Boundary terms in a cluster bound for the extended Hubbard model on the trimerized chain at n = 2/3

Spin-½ electrons move on an infinite one-dimensional lattice with sites A, B and C in each cell. Each cell's bonds, with the far end's cell offset in brackets, are of two types:
  α (in trimers): A–B, B–C, with t = 1, V = 1
  β (between trimers): C–A(1), with t = 0.8, V = 0.8
Each site has two bonds.

  H = Σ_bonds [−t T_ij + V n_i n_j] + Σ_sites U d_i,

with T_ij = Σ_σ (c†_iσ c_jσ + h.c.), n_i = n_i↑ + n_i↓ and d_i = n_i↑ n_i↓. Here U = 2. There are n = 2/3 electrons per site, or 2 per cell, and e is the ground-state energy per site.

Take the cluster A0 B0 C0 A1 B1 C1, with sites numbered 1 to 6 in that order. Sites are named by position, so B1 is site B of cell 1. Which equalities between the means of equivalent operators raise its lower bound on e most, starting from equal weights?

Bounds are rounded outwards (lower ones down, upper ones up). Gaps and percentages come from the printed numbers.

Averaging a ground state over the lattice's symmetries keeps its energy and gives equivalent terms equal means. The equivalent sites are A ~ C. So if a cluster operator h has the same total coefficient, for each type of term, as one cell of H − μ Σ n_i, then 3e − 2μ = ⟨h⟩, which is at least the lowest level λ of h over all sectors of particle number and Sᶻ. Each bound has its own best μ, and a cluster's means refer to a mixture of the lowest states of h with the right density. The cluster has the bonds α 12 23 45 56, β 34. Equal weights give
  h = −0.5(T_12 + T_23 + T_45 + T_56) − 0.8 T_34 + (d_1 + d_2 + d_3 + d_4 + d_5 + d_6) + 0.5(n_1 n_2 + n_2 n_3 + n_4 n_5 + n_5 n_6) + 0.8 n_3 n_4 − μ[0.5(n_1 + n_2 + n_3 + n_4 + n_5 + n_6)],
and e ≥ −0.6753 at μ ≈ 0.54. The largest sector has 400 states. Some of the means that should agree are (uncertified)
  d_1 0.046, d_3 0.087;
  T_12 1.250, T_23 1.011;
  n_1 n_2 0.241, n_2 n_3 0.268;
  n_1 0.691, n_3 0.650.

Upper bounds come from trial states. Uncorrelated sites, filled at random so as to minimize just the on-site terms, have energy 56/135. A Hartree–Fock state (local spins up to 0.06, hardly any net spin) gives e ≤ −0.5493. Matrix-product states of bond dimension 16, 40 and 100 give e ≤ −0.5853, −0.5863 and −0.5864. A gap is the distance from a lower bound to −0.5864, relative to the energy 56/135 + 0.5864 ≈ 1.0012 gained over the uncorrelated sites.

If operators F and G are equivalent in the lattice, a multiple of F − G may be added to h, and the best one forces ⟨F⟩ = ⟨G⟩. Below, operators are averaged over the permutations generated by (1 6)(2 5)(3 4). We write S_i for the spin at i, X_ij = Σ_σ (c†_iσ c_jσ + h.c.) n_i,−σ, Y_ij = Σ_σ (c†_iσ c_jσ + h.c.)(n_i,−σ − n_j,−σ)² and S_ij = ½ c†_i σ c_j + h.c. (σ being the Pauli matrices). For the five types of operator whose means disagree most, among simple ones on up to three orbitals, imposing just the most violated relation gives
  T_12 − T_23, with mean 0.239: e ≥ −0.6625;
  Y_12 − Y_23, with mean 0.125: e ≥ −0.6733;
  n_3 T_12 − n_1 T_23, with mean 0.102: e ≥ −0.6728;
  X_21 − X_23, with mean 0.077: e ≥ −0.6713;
  S_3·S_12 − S_1·S_23, with mean 0.062: e ≥ −0.6698.
Each step below makes such trials and keeps the best, reoptimizing all coefficients. An arrow is a translation, and ~ another symmetry.
step | F | G | their sites | ⟨F⟩, ⟨G⟩ before | both after | lower bound | its rise as a share of the starting gap
1 | T_12 | T_23 | A0 B0 ~ B0 C0 | 1.250, 1.011 | 1.116 | −0.6625 | 14%
2 | d_3 | d_1 | C0 ~ A0 | 0.106, 0.022 | 0.071 | −0.6379 | 28%
3 | S_1·S_2 | S_2·S_3 | A0 B0 ~ B0 C0 | −0.133, −0.153 | −0.144 | −0.6372 | 0.8%
4 | n_1 | n_3 | A0 ~ C0 | 0.676, 0.638 | 0.643 | −0.6365 | 0.8%
5 | X_31 | X_13 | C0 A0 ~ A0 C0 | 0.239, 0.222 | 0.233 | −0.6362 | 0.3%
6 | n_3 T_12 | n_1 T_23 | C0 A0 B0 ~ A0 B0 C0 | 0.567, 0.559 | 0.566 | −0.6360 | 0.2%
7 | Y_12 | Y_23 | A0 B0 ~ B0 C0 | 0.703, 0.699 | 0.701 | −0.6360 | 0%

Steps 3, 5, 6 and 7 bring in operators that h did not contain. Rounded to three decimals, the final certificate, at μ = 0.545, adds to h
  0.559(T_12 − T_23) + 1.816(d_3 − d_1) + 0.473(S_1·S_2 − S_2·S_3) + 0.32(n_1 − n_3) + 0.105(X_31 − X_13) + 0.114(n_3 T_12 − n_1 T_23) + 0.051(Y_12 − Y_23).
With 0, 1, 2, … electrons the lowest levels are about 0.00, −1.68, −2.67, −2.92, −2.998, −2.85, −2.68, −1.94, −0.86, 1.62, 4.49, 8.73, 13.93. The proved minimum gives e ≥ [−2.9979 + 0.545 × 2]/3 ≥ −0.6360.

Optimizing the weights of H's terms imposes 4 relations and gives −0.6366. Whole families, with P_ij = c†_i↑ c†_i↓ c_j↓ c_j↑ + h.c. and R_kij = c†_k↑ c†_k↓ (c_i↓ c_j↑ + c_j↓ c_i↑) + h.c., add to that:
family | more relations | lower bound | share of that gap closed
+ S_k·S_ij | 1 | −0.6363 | 0.6%
+ X_ij | 3 | −0.6363 | 0.6%
+ n_i d_j | 3 | −0.6364 | 0.4%
+ S_i·S_j | 1 | −0.6365 | 0.2%
+ n_k T_ij | 1 | −0.6365 | 0.2%
+ d_k T_ij | 1 | −0.6365 | 0.2%
+ R_kij | 1 | −0.6365 | 0.2%
+ the families on up to two orbitals together | 10 | −0.6359 | 1.4%
+ the families on up to three orbitals together | 16 | −0.6359 | 1.4%
The single families' largest mismatches at the optimized weights are S_1·S_23 −0.222 against S_3·S_12 −0.230; X_31 0.239 against X_13 0.224; n_3 d_1 0.036 against n_1 d_3 0.034; S_1·S_2 −0.148 against S_2·S_3 −0.152; n_3 T_12 0.570 against n_1 T_23 0.565; d_1 T_23 0.032 against d_3 T_12 0.029; R_312 0.182 against R_123 0.175.
The families Y_ij, P_ij, d_i d_j, n_k S_i·S_j and d_k S_i·S_j, with five relations in all, gain next to nothing alone and have no row. The last row took 0.3 s from a warm start, and the seven chosen relations reach 99.7% of its gain over their starting point.

The gap 0.0495 of the best bound splits among the terms of H by the difference of their uncertified means:
term | coefficient per site | mean in the bound | in the best trial state | part of the gap
d_i on A and C | 4/3 | 0.0723 | 0.0588 | −0.018
d_i on B | 2/3 | 0.1054 | 0.1323 | 0.018
T_ij on α bonds | −2/3 | 1.1877 | 1.2194 | −0.021
n_i n_j on α bonds | 2/3 | 0.2688 | 0.2756 | 0.005
T_ij on β bonds | −4/15 | 0.9847 | 0.7374 | 0.066
n_i n_j on β bonds | 4/15 | 0.2726 | 0.2729 | 0.00008

Result: −0.6359 ≤ e ≤ −0.5864, a gap of 4.9%. The lower bound comes from adding the families on up to two orbitals together, by a separate certificate that is not shown. The best mean-field energy found, −0.5493, is too high by 0.0371 to 0.0866.